Band bottom of a hexagonal array of quantum dots with plane group p6mm

A particle in the infinite continuum has H = −∇²/(4π²) + V. The cell is spanned by two unit vectors 120° apart. With centres in fractional coordinates, V = −0.3 in a disc of radius 0.45 centred at (0, 0); and V = 0 elsewhere. Bound its least energy E₀.

Bounds are rounded outwards (lower ones down, upper ones up), and each term in a sum's upper bound is rounded up. Percentage widths come from the printed numbers.

The discs fill f = π×0.45²/(√3/2) ≈ 0.73459 of the cell. So ⟨V⟩ ≈ −0.220377, its variance is σ² ≈ 0.01755, and −0.3 ≤ E₀ ≤ −0.22037. Wave vectors are listed in the reciprocal basis, so exp(2πi G·r) is periodic for integers G = (h, j), and |G|² = (4/3)[h² + hj + j²]. The ground state is periodic, and every wave but the constant has kinetic energy t = |G|² ≥ 4/3. Temple's bound is ⟨V⟩ − σ²/(4/3 − 0.3 − ⟨V⟩) ≥ −0.2344. Capping all those t at 4/3 lowers H to 4/3 + V minus 4/3 times the projector on the constant. So E is a lower bound if 4/3 + V − E is positive, with harmonic mean at least 4/3. At E = −0.23219 that mean is 1/(0.73459/(4/3 − 0.06781) + 0.26541/(4/3 + 0.23219)) ≈ 1.333337.

The Fourier coefficients are V(G) = V f F S, where F = 2J₁(x)/x at x = 2π|G| × radius, and S is the mean of exp(−2πi G·r) over the centres. Let w sum |V(G)|² over a set of equivalent G, so that by Parseval the w total σ². Off the constant, H ≥ t − 0.3, so by the Schur complement any E below 31/30 with Σ w/(t − 0.3 − E) ≤ ⟨V⟩ − E is a lower bound. Try E = −0.22676, with F and w calculated from unrounded values:

G | count | t | x | F | S | w | w/(t − 0.07324) ≤
(1, 0) | 6 | 4/3 | 3.26 | 0.144 | 1 | 0.006043 | 0.004796
(1, 1) | 6 | 4 | 5.65 | −0.116 | 1 | 0.003948 | 0.001006
(2, 0) | 6 | 16/3 | 6.53 | −0.045 | 1 | 0.000578 | 0.000110
(2, 1) | 12 | 28/3 | 8.64 | 0.063 | 1 | 0.002310 | 0.000250
(3, 0) | 6 | 12 | 9.79 | 0.019 | 1 | 0.000108 | 0.000010
(2, 2) | 6 | 16 | 11.31 | −0.038 | 1 | 0.000422 | 0.000027
(3, 1) | 12 | 52/3 | 11.77 | −0.040 | 1 | 0.0009118 | 0.000053
(4, 0) | 6 | 64/3 | 13.06 | −0.009 | 1 | 2.27×10⁻⁵ | 0.000002

The remaining 0.003207, or 18% of σ², has t ≥ 76/3 and adds at most 0.000127. The total, 0.006381, is under ⟨V⟩ − E ≥ 0.006383, so E₀ ≥ −0.22676, which beats −0.23219.

In real space, cut out a disc of radius 0.5 around each dot, with a free (Neumann) wall, which can only lower the energy. These don't overlap, and H ≥ 0 between them. At E = −0.24597 the radial solution J₀(qr) has q ≈ 1.4605, no node, and u′/u ≈ −0.5079 at r = 0.45. The outer solution, with decay rate 3.1162 and no slope at the wall, has the lower value −0.5082 there. Joined, they make a positive u with Hu ≥ Eu, so E₀ ≥ −0.24597, which is no better than −0.22676.

Now keep all waves below t = Λ, and write [g] for a function's matrix in them. Schur's bound subtracts ([V²] − [V]²)/(Λ − 0.3 − E) from [V]. Capping the kinetic energy at Λ replaces [V] by [1/(Λ + V − E)]⁻¹ − Λ + E, since a positive g is at least [1/g]⁻¹. Either way, E is a lower bound if t plus that matrix has no eigenvalue below E.

waves | Λ | Ritz (upper) | Schur | capped | width/(⟨V⟩ − E₀) | time
1 | 4/3 | −0.220 | −0.235 | −0.233 | 223% | 3 ms
7 | 4 | −0.2249 | −0.2276 | −0.2275 | 45% | 5 ms
19 | 28/3 | −0.22585 | −0.22653 | −0.22652 | 12% | 5 ms
73 | 28 | −0.226161 | −0.226254 | −0.226254 | 1.6% | 13 ms
199 | 76 | −0.226189 | −0.226210 | −0.226210 | 0.36% | 71 ms
595 | 676/3 | −0.2261948 | −0.2261989 | −0.2261989 | 0.070% | 0.9 s

So −0.2261989 ≤ E₀ ≤ −0.2261948. From 73 waves on, the width falls about as Λ^−1.5. The Ritz state has kinetic energy 0.0056, and 77% of its weight in the discs, which fill 73%.

Second-order perturbation theory has Σw/t ≈ 0.004532 + 0.000987 + 0.000108 + 0.000248 + 0.000009 + 0.000026 + 0.000053 + 0.000001, plus at most 0.000127. Its energy, in [−0.22647, −0.22634], is provably too low.

At other strengths:

V scaled by | ⟨V⟩ | capped, one wave | E₀ from 199 waves
−1 | 0.22038 | 0.20584 | [0.214173, 0.214199]
0.25 | −0.05509 | −0.05590 | [−0.055469, −0.055466]
1 | −0.22038 | −0.23219 | [−0.226210, −0.226189]
4 | −0.88151 | −1.01952 | [−0.96415, −0.96391]